Is there a gap in a qubit chain with the move 101 ↔ 110?

Each site of an infinite chain has the states |0⟩, |1⟩, and H = Σhᵢ, where hᵢ acts on 3 consecutive sites as P₁ + P₂, with orthogonal projectors on
P₁: |101⟩ − 2|110⟩
P₂: the span of |010⟩, |011⟩, |100⟩
Bound Δ, the infimum of the positive spectrum over all finite defects and domain walls between zero-energy states.

All bounds are rounded outwards (lower ones down, upper ones up). The percentage width comes from the printed bounds, as does the percentage after “at least”, which is rounded down.

The moves conserve the count N(1). Up to period 3, the repeating patterns on which no term acts are 0 and 1.

Upper bounds. H maps a finite defect in such patterns only to other shapes and positions of it, and any positive level among these is at least Δ (z is the Bloch phase per step, tried at ±1). A search of hundreds of defects for low levels gave these examples:
- …000 11 000… and …000 101 000… form a closed class, which stays in place. On it 5H = [[14,−2], [−2,16]]. Here the lowest level is (15 − √5)/5 ≤ 2.553.
- …111 0 111… only hops, in steps of 1. On it 5H = 10 − 2z − 2z⁻¹. At z = 1 this is 6/5.
- …000 111… cannot move. On it H = 1.

On 4 sites, h₁+h₂ splits the strings on which it acts into connected classes:
0010 (and 4 more with this spectrum): 1
0100: 2
0101 0110 (and 1 more with this spectrum): [[6,−2], [−2,9]]/5, eigenvalues 1, 2
1011 1101 1110: [[6,−2,0], [−2,5,−2], [0,−2,4]]/5, eigenvalues 2/5, 1, 8/5

On 5 sites, h₁+h₂+h₃ has these classes:
00010 (and 5 more with this spectrum): 1
00100 (and 4 more with this spectrum): 2
00101 00110: [[6,−2], [−2,9]]/5, eigenvalues 1, 2
01010 01100: [[11,−2], [−2,14]]/5, eigenvalues 2, 3
01011 01101 01110: [[11,−2,0], [−2,10,−2], [0,−2,9]]/5, eigenvalues 7/5, 2, 13/5
10100 11000: [[11,−2], [−2,9]]/5, characteristic polynomial 5x² − 20x + 19, eigenvalues (10 − √5)/5, (10 + √5)/5
10101 10110 11001 11010 11100: [[7,−2,−2,0,0], [−2,10,0,−2,0], [−2,0,9,0,0], [0,−2,0,10,−2], [0,0,0,−2,9]]/5, characteristic polynomial (x − 1)(625x⁴ − 5000x³ + 14775x² − 19100x + 9104), eigenvalues 1, 1.42, 1.86, 2.14, …
10111 11011 11101 11110: [[6,−2,0,0], [−2,10,−2,0], [0,−2,5,−2], [0,0,−2,4]]/5, characteristic polynomial (x − 1)(25x³ − 100x² + 112x − 32), eigenvalues 0.439, 1, 1.28, 2.28

A short certificate, checked exactly, is M = 0.9{h₁,h₂} + 0.1{h₂,h₃} + {h₁,h₃} + ΣᵢΣ_P aᵢ(P) Pᵢ ≥ 0, where h = ΣP:
projector | a₁, a₂, a₃ | 1 − Σa
P₁ | −0.4, 0.4, 0.03 | 0.97
P₂ | 0.01, 0.01, 0.01 | 0.97
The anticommutators have total weight 1 at each distance up to 2, as in H², and farther terms commute and have products ≥ 0. So the translates of M add up to at most H² − 0.97H, and Δ ≥ 0.97.

Lower bounds. Let εₘ be the least nonzero level of m consecutive terms with open ends. Terms more than 2 apart commute, so their products are ≥ 0, and ‖h‖ ≤ 1. Squaring the block and adding its translates, as Knabe did, then gives Δ ≥ (mεₘ − 2²)/(m − 2), which no length below makes positive. More flexibly, a semidefinite program makes Σᵢⱼhᵢhⱼ/(m − |i − j|) − γΣhᵢ/m + Y⊗1 − 1⊗Y ≥ 0 on the block, where Y acts on the excited states of m − 1 terms, within each class of strings that they connect. Over all translates Y cancels and only distant products are missing, so H² ≥ γH and Δ ≥ γ.
m | largest matrix | εₘ ≥ | in the class of | unknowns in Y | γ | seconds
3 | 5 | 0.4387 | 10111 | 18 | 0.999999 | 0.09
4 | 9 | 0.4419 | 101111 | – | not run | 0.02
5 | 14 | 0.4422 | 1011111 | – | not run | 0.04
6 | 28 | 0.4422 | 10111111 | – | not run | 0.08
7 | 48 | 0.4422 | 101111111 | – | not run | 0.1
8 | 90 | 0.4422 | 1011111111 | – | not run | 0.3
9 | 165 | 0.4422 | 10111111111 | – | not run | 0.5

What mattered at m = 3. Each version of that inequality is limited by a worst block state (uncertified), whose products at distance 0, 1, … add up to about the best γ, in units of its energy. With Y = 0 it has 1, 59, 40% of its energy on successive terms, whereas Y forces equal shares.
version | % of its energy in the leading parts of h | products by distance | γ
Y = 0 | P₁: 94, P₂: 6 | 1.000, −0.864, 0.118 | 0.253
full | P₂: 100 | 1.000, ≈0, ≈0 | 0.999999

So 0.999999 ≤ Δ ≤ 1, a width of under 0.001% of the upper bound. The level ε₉ ≤ 0.4423, with ≈0, ≈0, ≈0, ≈0, ≈0, <1, 5, 58, 37% of its energy on successive terms, lies at least 55% below Δ: the ends put it inside the bulk gap.